Onsager's bound for 90 line charges in an anisotropic harmonic trap

90 classical line charges (or point vortices) move in a plane, each of charge q = 1. A pair at distance r has the energy −qq′ ln r, and the trap gives each particle (x² + 4y²)/2. Enclose the lowest energy E₀.

Bounds are rounded outwards (lower ones down, upper ones up). Gaps come from the printed bounds.

Onsager's idea is to smear each charge over a disc of radius a. By Newton's theorem that can only lower the repulsions, and it adds the self-energy q²(1/8 − ½ ln a). The result is a charged fluid, whose energy is convex in its density, so it can't lie below the fluid's equilibrium.

The fluid. A uniform ellipse with charge Q = 90 and semi-axes X, Y has the inner field 2Q(x/X, y/Y)/(X + Y). To cancel the trap it needs X(X + Y) = 180 and Y(X + Y) = 45. So (X + Y)² = 225, X = 12 and Y = 3. Its energy is Q²[3/8 − ½ ln((X + Y)/2)] = 8100[3/8 − ¼ ln(225/4)] = −5122.8572.

Smearing also raises a particle's trap energy by (5/8)qa². The two costs are least at a² = (2/5)q, when the disc has the fluid's density, and then total q²(3/8 − ½ ln a). So a = 0.6325, and with the unrounded a each particle costs 0.604073. Subtracting 54.3666 gives E₀ ≥ −5177.224.

The best of 300 numerical descents gives −5177.224 ≤ E₀ ≤ −5176.831. Smearing adds 9.000 to each of its second moments Σqx², which the table compares with the fluid's.
axis | fluid's edge | farthest particle | fluid's moment | crystal's | smeared crystal's
x | 12.00 | 11.45 | 3240 | 3231 | 3240
y | 3.00 | 2.50 | 202.5 | 193.6 | 202.6

Overlapping discs account for 13.4% of the gap (uncertified, from unrounded values): 171 pairs within 1.26, the closest at 1.06. The rest is the smeared crystal's energy above the fluid's. Relative to Σq² = 90, the gap is 0.44%. Other shapes, each at its best size, do no better:
smearing | lower bound | gap
hollow rings | −5181.57 | 5.3%
Gaussian clouds | −5178.97 | 2.4%